Exactly solvable pieces for the spin-1/2 Heisenberg model on the pendant-spin honeycomb lattice, J = (1/2, 1)

Spins 1/2 sit on the infinite honeycomb lattice with one extra site hanging from every site. Its 2D cell has four sites (A1, A2, B1, B2), and A2(−1,0) is A2 shifted by (−1,0) cells. Each cell's five bonds form two symmetry classes:
class 1, J₁ = 1/2: A1–A2, A1–A2(−1,0), A1–A2(0,−1) (making a connected net)
class 2, J₂ = 1: A1–B2, A2–B1 (to the pendant sites, making dimers)
H = Σ J Sᵢ·Sⱼ counts each bond once, with ħ = 1. Bound the ground-state energy per site, e.

Decimal bounds are rounded outwards (lower ones down, upper ones up). Gaps and percentages come from the printed numbers.

Let cₖ be the mean of ⟨S·S⟩ over class k. The classes have 3/4 and 1/2 bonds per site, so e = (3/8)c₁ + (1/2)c₂. An operator inequality on a small piece, averaged over its symmetry copies, constrains c₁ and c₂ in any state. Minimizing e under such constraints gives a lower bound. A piece's sites are numbered as listed, and a sum of spins shares its letter with its quantum number.

Single bonds allow −3/4 ≤ c₁, c₂ ≤ 1/4, so e ≥ −21/32, with the optimum c = (−3/4, −3/4).

Stars.
(a) On the two-arm star {A1, A2, B2}, K = S₂+S₃ and T = S₁+K give S₁·K = (1/2)T(T+1) − (1/2)K(K+1) − 3/8, with minimum −1 at (K, T) = (1, 1/2) (next 0 at (0, 1/2), then 1/2 at (1, 3/2)). Its bonds 1–2 (class 1) and 1–3 (class 2) give c₁ + c₂ ≥ −1, which the last optimum's −3/2 violates.
By c₂ ≥ −3/4 and (a), e = (1/8)c₂ + (3/8)(c₁ + c₂) ≥ −3/32 − 3/8 = −15/32, now at c = (−1/4, −3/4).

Trial states give upper bounds.
Put A2 and B2 down and A1 and B1 up in every cell. Then 3 of 3 and 2 of 2 bonds are antiparallel, so c = (−1/4, −1/4) and e ≤ −7/32 = −0.21875.
Or isolate the bonds {A1, B2} and {A2, B1}, repeated in every cell. Rotation-averaged ground states make all other bonds vanish. So e ≤ (−2 × 3/4)/4 = −3/8 = −0.375.

Each row keeps the pieces above it, except in the last column. Gaps run from the exact fractions above to the −3/8 of the product of pieces, relative to its magnitude.
pieces added | inequalities kept for these pieces (the strongest for each left side) | e ≥ | gap | e ≥ from these and single bonds
single bonds | 4 | −0.6563 | 75% | −0.6563
stars | 4 | −0.4688 | 25% | −0.4688
Of the inequalities kept in all rows together, three aren't printed above, as no bound in the table needs them.

So −0.4688 ≤ e ≤ −0.3750. The product of pieces, with c = (0, −3/4), leaves slack 0 in c₂ ≥ −3/4 and 1/4 in (a). Multiplied by 1/8 and 3/8, that is 0% and 100% of the gap of 3/32. With e ≤ −3/8, the inequalities above force c₁ ≤ 0.000; c₂ ≤ −0.187.